Three charges: finding a lower bound with a short, complete proof

Particles 1 and 2 move with masses 1 and 0.25 and charges −1 and −3, around a fixed particle 3 of charge 4. The distances of 1 and 2 from 3 are a and b, and from each other u. Throughout, ∇² stands for Σ∇ᵢ²/mᵢ and ∇f·∇g for Σ∇ᵢf·∇ᵢg/mᵢ, summed over the moving particles. E is the ground-state energy. In units with ħ = 1, in which the Coulomb energy of unit charges at unit distance is 1,
  H = −∇²/2 + V, with V = −4/a − 12/b + 3/u.
A large variational calculation gives a computed E, which guides the searches but is not used in the proofs. The task is to prove a lower bound without a basis set, and to find an upper bound.

The configurations are |a − b| ≤ u ≤ a + b. The cosines of the triangle's angles at 1, 2 and 3 are c₁ = (a² + u² − b²)/(2au), c₂ = (b² + u² − a²)/(2bu) and c = (a² + b² − u²)/(2ab). The lowest state is unique and has no nodes, so it is a function of a, b and u. With Δ = ∇²,
  |∇a|² = 1, |∇b|² = 4, |∇u|² = 5, ∇a·∇b = 0, ∇a·∇u = c₁, ∇b·∇u = 4c₂, Δa = 2/a, Δb = 8/b, Δu = 10/u.

The local energy of φ = exp(−S) is
  W = Hφ/φ = V + ΔS/2 − |∇S|²/2.
For any state ψ of this form, integration by parts gives ⟨ψ|H − W|ψ⟩ = ∫|∇ψ − ψ∇φ/φ|²/2 ≥ 0, so E ≥ inf W (Barta's inequality). Here S must be finite inside the region. It may have cusps, but no kink across a surface, which would add a delta function to W. To be checked by hand, the proof must be short, so allow at most 30 terms in the numerator of W minus a constant, as one fraction in a, b and u. Limits are for ε → 0⁺. Proved bounds are rounded outwards.

A beam search adds simple terms to S one at a time, within that limit, with constants sized from the variational calculation. At each step it keeps up to three forms of S, judged by their gap to the computed E and the length of the numerator, and in all it tries about 35. The steps below retrace the winning form, and show in hindsight that all but the last fall short of the final bound. Each new term is compared with others that are picked afterwards, from those that do clearly worse, or from the best few of those that are too long for the search.

Start with S = αa + βb, for which
  W = (α − 4)/a + 4(β − 3)/b + 3/u − α²/2 − 2β².
A search over simple configurations finds a few that bound inf W from above.
  At a = ε, b = 1/ε + ε, u = 1/ε (particle 1 at 3, particle 2 far away, in line on the same side of 3), εW tends to C₁ = α − 4, which must not be negative.
  At a = 0.2, b = ε, u = 0.2 + ε (particle 2 at 3, in line on opposite sides of 3), εW tends to C₂ = 4β − 12, which must not be negative.
  At a = 2/ε, b = 2/ε, u = 2/ε (both far away, 60° apart as seen from 3), W tends to W₁ = −α²/2 − 2β².
So inf W ≤ W₁ + 3C₁ + 3C₂ = −α²/2 − 2β² + 3α + 12β − 48 = −51/2 − (α − 3)²/2 − 2(β − 3)². Whatever the coefficients, that is at most −25.5.

Some candidates for a term γf, with all the coefficients optimized (computed):
  f | terms in the numerator | best γ | inf W
  b²/(a + u) | 38 | −0.34 | −24.8
  u | 10 | no gain (meaning under about 1% of what is left to gain)
  ab/(a + b) | 16 | 0.28 | −25.0
  u²/(a + b) | 30 | no gain
  (a − b)²/(0.5 + a + b)² | 70 | no gain
The winning form has f = ab/(a + b), for which Δf = 8a/(b(a + b)) + 2b/(a(a + b)) − 16a/(a + b)² − 4b/(a + b)² + 10ab/(a + b)³, so that S = αa + βb + γab/(a + b).
The optimum has α ≈ 3.72, β ≈ 2.73 and γ ≈ 0.276. To leave room to round the coefficients, aim for E ≥ −25.3.

Round the coefficients to fractions one at a time, optimizing the rest again. Repeat with larger denominators, and keep the shortest proof found. With S = 93a/25 + 137b/50 + 7ab/(25(a + b)),
  ∂S/∂a = 93/25 + 7b/(25(a + b)) − 7ab/(25(a + b)²) = (93a² + 186ab + 100b²)/(25(a + b)²)
  ∂S/∂b = 137/50 + 7a/(25(a + b)) − 7ab/(25(a + b)²) = (151a² + 274ab + 137b²)/(50(a + b)²)
  ∂S/∂u = 0
  ΔS = 186/(25a) + 548/(25b) + 56a/(25b(a + b)) + 14b/(25a(a + b)) − 112a/(25(a + b)²) − 28b/(25(a + b)²) + 14ab/(5(a + b)³)
Multiply W + 25.3 by D = 1250abu(a + b)⁴, which is positive, one part at a time:
  D(V + 25.3) = 3750a⁵b − 15000a⁵u + 15000a⁴b² − 65000a⁴bu + 22500a³b³ − 110000a³b²u + 15000a²b⁴ − 90000a²b³u + 3750ab⁵ − 35000ab⁴u − 5000b⁵u + 31625a⁵bu + 126500a⁴b²u + 189750a³b³u + 126500a²b⁴u + 31625ab⁵u
  DΔS/2 = 15100a⁵u + 60850a⁴bu + 100800a³b²u + 82700a²b³u + 32650ab⁴u + 5000b⁵u
  D|∇S|²/2 = abu(93a² + 186ab + 100b²)² + abu(151a² + 274ab + 137b²)²
    = 31450a⁵bu + 117344a⁴b²u + 169646a³b³u + 112276a²b⁴u + 28769ab⁵u
  N = D(W + 25.3) = 3750a⁵b + 100a⁵u + 15000a⁴b² − 4150a⁴bu + 22500a³b³ − 9200a³b²u + 15000a²b⁴ − 7300a²b³u + 3750ab⁵ − 2350ab⁴u + 175a⁵bu + 9156a⁴b²u + 20104a³b³u + 14224a²b⁴u + 2856ab⁵u
Take out squares, and factors that can't be negative in any configuration:
  N = 100a³u(a − 2b)² + 50ab(75a³ + 192a²b + 146ab² + 47b³)(a + b − u) + 1650a⁴b² + 5600a³b³ + 5350a²b⁴ + 1400ab⁵ + 175a⁵bu + 9156a⁴b²u + 20104a³b³u + 14224a²b⁴u + 2856ab⁵u
In the final forms, every term is a product of squares and of factors that are nonnegative in the allowed ranges, so W ≥ −25.3 everywhere, and E ≥ −25.3.

For an upper bound, try ψ = P exp(−S), with S = αa + βb + γu and P a polynomial. With the parameters optimized (computed), a constant polynomial gives −20.18. Add up to three more terms, one at a time, for as long as each closes at least 5% of the gap to the computed E and leaves the working short.
For the first of them, eight candidates are tried. The best, and a few of those that do clearly worse, would give:
  a: −20.18
  bu: −20.18
  u: −20.19
  (a − b)²: −20.21
Keep (a − b)².
The other seven are tried for the next term, and are listed in the same way:
  u: −20.223
  au: −20.212
  b: −20.216
Keep u.
The other six are tried for the next term, and are listed in the same way:
  ab: −20.22
  u²: −20.22
  au: −20.23
  b: −20.22
Keep au.

Take S = 7a/2 + 26b/9 + u/5 and P = 6 + 2(a − b)² + 3u + 2au. By the variational principle E ≤ ⟨WP² + |∇P|²/2⟩/⟨P²⟩, where ⟨X⟩ is the mean of X with weight exp(−2S). Here
  W = V + ΔS/2 − |∇S|²/2 = −1/(2a) − 4/(9b) + 4/u − 74249/3240 − 7c₁/10 − 104c₂/45
  P² = 36 + 36u + 24a² − 48ab + 24au + 24b² + 9u² + 12a²u − 24abu + 12au² + 12b²u + 4a⁴ − 16a³b + 8a³u + 24a²b² − 16a²bu + 4a²u² − 16ab³ + 8ab²u + 4b⁴
  |∇P|²/2 = 45/2 + 6a(5 + 2c₁ − 8c₂) + 12b(4c₂ − c₁) + 2a²(25 + 4c₁ − 16c₂) − 8ab(10 + c₁ − 4c₂) + 4au(2 + c₁) + 40b² − 8bu + 2u² + 6uc₁
Put a = q + v, b = q + w and u = v + w. The volume element is proportional to (q + v)(q + w)(v + w), with q from 0 to ∞, v from 0 to ∞ and w from 0 to ∞. Every integrand is then a polynomial times an exponential, and ∫qⁿ exp(−kq) = n!/kⁿ⁺¹.
With the exact means, ⟨P²⟩ ≈ 81.235 and ⟨WP² + |∇P|²/2⟩ ≈ −1643.0, which proves E ≤ −20.22.

Together, −25.3 ≤ E ≤ −20.22, a window of 5.08. The continuum starts at −18, so the state is bound.